Sturmian bounds for H₇⁶⁺ as a piece of the face-centred cubic lattice

Nuclei 1–7, each of charge 1, are fixed at (0,1,2), (1,0,0), (1,1,1), (2,0,1), (2,1,2), (2,2,1) and (3,1,1), in units of 1.5/√2. An electron in ℝ³, at distances r₁, …, r₇ from them, has H = −½Δ − 1/r₁ − … − 1/r₇ in atomic units. We enclose its ground energy E.

Bounds are rounded outwards (lower ones down, upper ones up), and the ratios Mv/v up for E's lower bound and down for its upper one. Gaps and percentages of −E come from the printed bounds.

The point group is C₁, and no two sites are equivalent. The table gives the distances Rᵢⱼ, the potential of the other charges Zⱼ, and ⟨H⟩ (rounded up) in each nucleus's own 1s orbital. Distances, overlaps and matrices are shown rounded, but used unrounded.
site | to 1 | to 2 | to 3 | to 4 | to 5 | to 6 | to 7 | Σ Zⱼ/Rᵢⱼ | 1s energy
1 | 0 | 2.60 | 1.5 | 2.60 | 2.12 | 2.60 | 3.35 | 2.59 | −2.96
2 | 2.60 | 0 | 1.5 | 1.5 | 2.60 | 2.60 | 2.60 | 2.87 | −3.17
3 | 1.5 | 1.5 | 0 | 1.5 | 1.5 | 1.5 | 2.12 | 3.80 | −3.86
4 | 2.60 | 1.5 | 1.5 | 0 | 1.5 | 2.12 | 1.5 | 3.52 | −3.66
5 | 2.12 | 2.60 | 1.5 | 1.5 | 0 | 1.5 | 1.5 | 3.52 | −3.66
6 | 2.60 | 2.60 | 1.5 | 2.12 | 1.5 | 0 | 1.5 | 3.24 | −3.45
7 | 3.35 | 2.60 | 2.12 | 1.5 | 1.5 | 1.5 | 0 | 3.15 | −3.37
Site 3 gives E ≤ −3.86, and merging all 7 units of charge gives E ≥ −24.5.

In the inner product of −½Δ + k²/2, k/rᵢ = Σₙ Pᵢₙ/n, where Pᵢₙ projects on the n² Sturmians of shell n about site i (hydrogen orbitals, all with exponent k). So H ≥ −k²/2 exactly when K = Σ ZᵢPᵢₙ/n is at most k (Birman–Schwinger). Past shell N, replacing 1/n by 1/(N+1) raises K and gives a lower bound on E, while replacing it by 0 gives an upper bound. As Σₙ Pᵢₙ = 1, either leaves a finite matrix.

For N = 1, K ≤ 3.5 + ½Σ ZᵢPᵢ₁, and that sum's nonzero eigenvalues are those of Mᵢⱼ = S(Rᵢⱼ)Zⱼ, with the overlap S(R) = (1+kR)e^(−kR). For a positive v, the top one lies between the least and greatest (Mv)ᵢ/vᵢ (Collatz–Wielandt). At k = 4.1, S(1.5) = 0.015, S(2.12) = 0.0016 and the rest are under 0.0005. Here are M and a v:
M | 1 | 2 | 3 | 4 | 5 | 6 | 7 | v | Mv/v
1 | 1 | <0.001 | 0.015 | <0.001 | 0.002 | <0.001 | <0.001 | 1 | 1.018
2 | <0.001 | 1 | 0.015 | 0.015 | <0.001 | <0.001 | <0.001 | 1 | 1.032
3 | 0.015 | 0.015 | 1 | 0.015 | 0.015 | 0.015 | 0.002 | 1 | 1.078
4 | <0.001 | 0.015 | 0.015 | 1 | 0.015 | 0.002 | 0.015 | 1 | 1.063
5 | 0.002 | <0.001 | 0.015 | 0.015 | 1 | 0.015 | 0.015 | 1 | 1.063
6 | <0.001 | <0.001 | 0.015 | 0.002 | 0.015 | 1 | 0.015 | 1 | 1.048
7 | <0.001 | <0.001 | 0.002 | 0.015 | 0.015 | 0.015 | 1 | 1 | 1.048
So K ≤ 3.5 + 1.078/2 ≤ 4.1, and E ≥ −8.405.
For the upper bound, K ≥ Σ ZᵢPᵢ₁. At k = 1.88, S(1.5) = 0.228, S(2.12) = 0.092, S(2.60) = 0.045 and S(3.35) = 0.013. Here are M and a v:
M | 1 | 2 | 3 | 4 | 5 | 6 | 7 | v | Mv/v
1 | 1 | 0.045 | 0.228 | 0.045 | 0.092 | 0.045 | 0.013 | 3 | 1.885
2 | 0.045 | 1 | 0.228 | 0.228 | 0.045 | 0.045 | 0.045 | 4 | 1.894
3 | 0.228 | 0.228 | 1 | 0.228 | 0.228 | 0.228 | 0.092 | 6 | 1.987
4 | 0.045 | 0.228 | 0.228 | 1 | 0.228 | 0.092 | 0.228 | 6 | 1.896
5 | 0.092 | 0.045 | 0.228 | 0.228 | 1 | 0.228 | 0.228 | 6 | 1.910
6 | 0.045 | 0.045 | 0.228 | 0.092 | 0.228 | 1 | 0.228 | 5 | 1.947
7 | 0.013 | 0.045 | 0.092 | 0.228 | 0.228 | 0.228 | 1 | 5 | 1.928
So K reaches 1.885 ≥ 1.88, and E ≤ −1.7672.

More shells, with k tuned, give these bounds in interval arithmetic.
N | functions | tail 7/(N+1) | lower | upper | gap/(−E) | time
1 | 7 | 7/2 | −8.13 | −1.81 | 141% | 70 ms
2 | 35 | 7/3 | −5.16 | −2.95 | 49% | 50 ms
3 | 98 | 7/4 | −4.63 | −3.83 | 18% | 70 ms
4 | 210 | 7/5 | −4.53 | −4.29 | 5.4% | 0.1 s
6 | 637 | 1 | −4.500 | −4.470 | 0.67% | 0.7 s
8 | 1428 | 7/9 | −4.494 | −4.480 | 0.31% | 3.5 s
9 | 1995 | 7/10 | −4.4925 | −4.4831 | 0.21% | 7.7 s
From N = 6 to 9 the gap falls like N^−2.9. The upper bound passes site 3's −3.86 by N = 4. An uncertified Ritz calculation in 337 Gaussians gives −4.4891.

A cut only misprices the weight beyond it. Here, uncertified, are the N = 9 trial state's weights ⟨Pᵢₙ⟩ in percent, the Gaussians' ⟨1/rᵢ⟩ = −∂E/∂Zᵢ, and the same derivative of the N = 2 lower bound.
site | n=1 | 2 | 3 | 4 | 5 | 6 | n>6 | ⟨1/rᵢ⟩ | at N=2
1 | 1.3 | 7.3 | 23.3 | 35.7 | 23.6 | 5.9 | 2.9 | 0.502 | 0.868
2 | 3.5 | 14.1 | 31.5 | 32.5 | 13.8 | 2.5 | 2.1 | 0.591 | 0.944
3 | 27.3 | 38.2 | 26.0 | 6.9 | 0.5 | 0.4 | 0.7 | 1.04 | 1.32
4 | 17.8 | 34.7 | 33.5 | 11.7 | 0.9 | 0.5 | 0.9 | 0.902 | 1.25
5 | 19.2 | 36.8 | 32.6 | 9.1 | 1.0 | 0.5 | 0.8 | 0.929 | 1.30
6 | 10.3 | 27.6 | 37.7 | 19.9 | 2.7 | 0.6 | 1.2 | 0.770 | 1.13
7 | 8.1 | 23.7 | 36.5 | 23.5 | 5.5 | 1.1 | 1.6 | 0.716 | 1.12
So ⟨−½Δ⟩ ≈ −4.489 + 0.502 + 0.591 + 1.04 + 0.902 + 0.929 + 0.770 + 0.716 ≈ 0.96. Cutting only some sites from 6 shells to 2 drops the lower bound from −4.500 to −4.660 for {1} (3.6% of −E), −4.616 for {2} (2.6%), −4.571 for {7} (1.6%), −4.553 for {6} (1.2%), −4.532 for {4} (0.71%), −4.527 for {5} (0.60%) and −4.521 for {3} (0.47%).

Changing the charge of {7}, at N = 6:
charge | E
0.25 | [−4.013, −3.988]
0.5 | [−4.166, −4.140]
0.75 | [−4.328, −4.300]
1 | [−4.500, −4.470]
1.25 | [−4.691, −4.653]
1.5 | [−4.912, −4.855]
E is concave in it, with slope −⟨1/r₇⟩. So the chords from 1 to 0.25 and 1.25 prove 0.60 ≤ ⟨1/r₇⟩ ≤ 0.884.